Lower bounds from smaller clusters, for charges (+1, −1, −1, −2, +2) of masses (10, 10, 10, 1.5, 1) in a plane

Five point charges move in a continuous plane, with H = Σ pᵢ²/2mᵢ + Σᵢ<ⱼ qᵢqⱼ/rᵢⱼ and ħ = 1. Particles 1 to 5 have charges +1, −1, −1, −2, +2 and masses 10, 10, 10, 1.5, 1. E is the bottom of the spectrum, at zero total momentum, with identical particles symmetric in space. Labels such as 12 name groups of particles. Bound E by splitting H.

Bounds are rounded outwards (lower ones down, upper ones up). Gaps, and percentages of them, come from the printed numbers.

If H is split into pieces, E is at least the sum of their ground energies. An attraction −g/r with kinetic energy νk²/2, where the momentum k is conjugate to the separation, has the ground energy −2g²/ν. An isolated pair has ν = 1/mᵢ + 1/mⱼ:
attracting pairs | g | ν | energy alone
12, 13 | 1 | 0.2 | −10
14 | 2 | 23/30 | −10.43
25, 35 | 2 | 1.1 | −80/11
45 | 4 | 5/3 | −19.2

Drop the repulsions (15, 23, 24, 34) and divide each particle's kinetic energy equally among its attractions. Rounded down, the pairs get ν₁₂ = ν₁₃ = 1/12; ν₁₄ = 11/30; ν₂₅ = ν₃₅ = 0.3833; ν₄₅ = 2/3, so E ≥ −2[2 × 1/(1/12) + 4/(11/30) + 2 × 4/0.3833 + 16/(2/3)] ≥ −159.57. Better, particle 1 gives 0.5 to 12 and 0.5 to 13; 2 gives all to 12; 3 gives all to 13; 4 gives 0.5 to 14 and 0.5 to 45; 5 gives 1/3 to 25, 1/3 to 35 and 1/3 to 45. Then ν₁₂ = ν₁₃ = 0.15; ν₁₄ = ν₂₅ = ν₃₅ = 1/3; ν₄₅ = 2/3, and E ≥ −2[2 × 1/0.15 + 3 × 4/(1/3) + 16/(2/3)] ≥ −146.67.

At zero total momentum p₁ can be eliminated, and any combination Σcₙpₙ with cⱼ − cᵢ = 1 (and c₁ = 0) is conjugate to the separation of i and j. A semidefinite program picks
k₁₂ = p₂ + 0.329p₃ + 0.34p₄ + 0.494p₅, ν₁₂ = 0.1512
k₁₃ = 0.329p₂ + p₃ + 0.34p₄ + 0.494p₅, ν₁₃ = 0.1512
k₁₄ = 0.145p₂ + 0.145p₃ + p₄ + 0.361p₅, ν₁₄ = 0.464
k₂₅ = −0.192p₂ + 0.062p₃ + 0.193p₄ + 0.808p₅, ν₂₅ = 0.491
k₃₅ = 0.062p₂ − 0.192p₃ + 0.193p₄ + 0.808p₅, ν₃₅ = 0.491
k₄₅ = 0.047p₂ + 0.047p₃ − 0.458p₄ + 0.542p₅, ν₄₅ = 1.095
To three decimals, Σνk² is 0.2p₂² + 0.2p₃² + 0.765p₄² + 1.097p₅² + 0.2p₂·p₃ + 0.199p₂·p₄ + 0.2p₂·p₅ + 0.199p₃·p₄ + 0.2p₃·p₅ + 0.199p₄·p₅, and twice the kinetic energy is 0.2p₂² + 0.2p₃² + 0.767p₄² + 1.1p₅² + 0.2p₂·p₃ + 0.2p₂·p₄ + 0.2p₂·p₅ + 0.2p₃·p₄ + 0.2p₃·p₅ + 0.2p₄·p₅. Unrounded, the latter minus the former is positive semidefinite. So E ≥ −2[2 × 1/0.1512 + 4/0.464 + 2 × 4/0.491 + 16/1.095] ≥ −105.51.

A triple can also keep part of a repulsion. Each takes a positive part of the kinetic form, which fixes its three ν (rounded here, with their shares of the isolated values; the rest of each is spent in triples that lack that pair). Its energy is at least inf (hφ)/φ for its Hamiltonian h and any φ > 0 (Barta). Here log φ is a polynomial of 255 terms in compactified distances, and Bernstein expansions verify the infimum. With optimized shares:
123: potential −0.52/r₁₂ − 0.52/r₁₃ + 0.69/r₂₃, with ν₁₂ = 0.09150 (46%), ν₁₃ = 0.09150 (46%), ν₂₃ = 0.02653 (13%). Its pair 12 alone would have −5.910, and the triple is above −5.988.
124 (and likewise 134): potential −0.25/r₁₂ − 0.43/r₁₄ + 0.4/r₂₄, with ν₁₂ = 0.04552 (23%), ν₁₄ = 0.12130 (16%), ν₂₄ = 0.04707 (6.1%). Its pair 14 alone would have −3.049, and the triple is above −3.099.
125 (and likewise 135): potential −0.23/r₁₂ − 0.44/r₂₅ + 0.38/r₁₅, with ν₁₂ = 0.04655 (23%), ν₂₅ = 0.13970 (13%), ν₁₅ = 0.03831 (3.5%). Its pair 25 alone would have −2.772, and the triple is above −2.821.
145: potential −1.14/r₁₄ − 1.24/r₄₅ + 1.24/r₁₅, with ν₁₄ = 0.4193 (55%), ν₄₅ = 0.4928 (30%), ν₁₅ = 0.0370 (3.4%). Its pair 45 alone would have −6.240, and the triple is above −7.784.
235: potential −0.32/r₂₅ − 0.32/r₃₅ + 0.31/r₂₃, with ν₂₅ = 0.1330 (12%), ν₃₅ = 0.1330 (12%), ν₂₃ = 0.0041 (2.1%). Its pair 25 alone would have −1.540, and the triple is above −2.082.
245 (and likewise 345): potential −1.24/r₂₅ − 1.38/r₄₅ + 1.6/r₂₄, with ν₂₅ = 0.4390 (40%), ν₄₅ = 0.5143 (31%), ν₂₄ = 0.0432 (5.6%). Its pair 45 alone would have −7.406, and the triple is above −8.075.
So E ≥ −5.988 − 2 × 3.099 − 2 × 2.821 − 7.784 − 2.082 − 2 × 8.075 ≥ −43.85.

From above, 300 correlated Gaussians give E ≤ −31.40, in ball arithmetic. Relative to that energy:
pieces | E ≥ | gap | seconds
pairs, equal shares | −159.57 | 408% | –
pairs, tuned shares | −146.67 | 367% | –
pairs, mixed momenta | −105.51 | 236% | 0.04
triples | −43.85 | 40% | 340
Thus −43.85 ≤ E ≤ −31.40, from the row for triples. Triples close 83% of the gap that pairs leave.

The rest is uncertified. The triples' own trial energies add up to −43.22, so up to about 5.1% of their gap comes from bounding them, and the rest from the splitting. With the repulsions dropped, the best triples would give about −100. In the Gaussian state the repulsion is 8.62 (15), 5.99 (23) and 14.8 (24, 34), or 40% of the pairs' gap of 74.11. Each triple's mean in that state exceeds its bound. The last column is the loss, relative to |E|, of the best splitting without that triple and its copies.
triple | mean | excess, over all copies | loss without it
123 | −5.318 | 0.670 | 6.2%
124 (×2) | −2.165 | 1.868 | 2.2%
125 (×2) | −1.947 | 1.748 | 3.6%
145 | −5.331 | 2.453 | 13%
235 | −0.282 | 1.800 | 1.2%
245 (×2) | −6.123 | 3.904 | 40%

The relaxations' optimal ⟨1/r⟩, beside the Gaussian state's:
pairs | coupling | pairs' optimum | triples' optimum | Gaussians
12, 13 | −1 | 26.5 | 14 | 13.6
14 | −2 | 17.2 | 9.1 | 4.74
15 | +2 | dropped | 3.9 | 4.31
23 | +1 | dropped | 4.3 | 5.99
24, 34 | +2 | dropped | 3.4 | 3.69
25, 35 | −2 | 16.3 | 8.5 | 4.93
45 | −4 | 14.6 | 7.9 | 8.95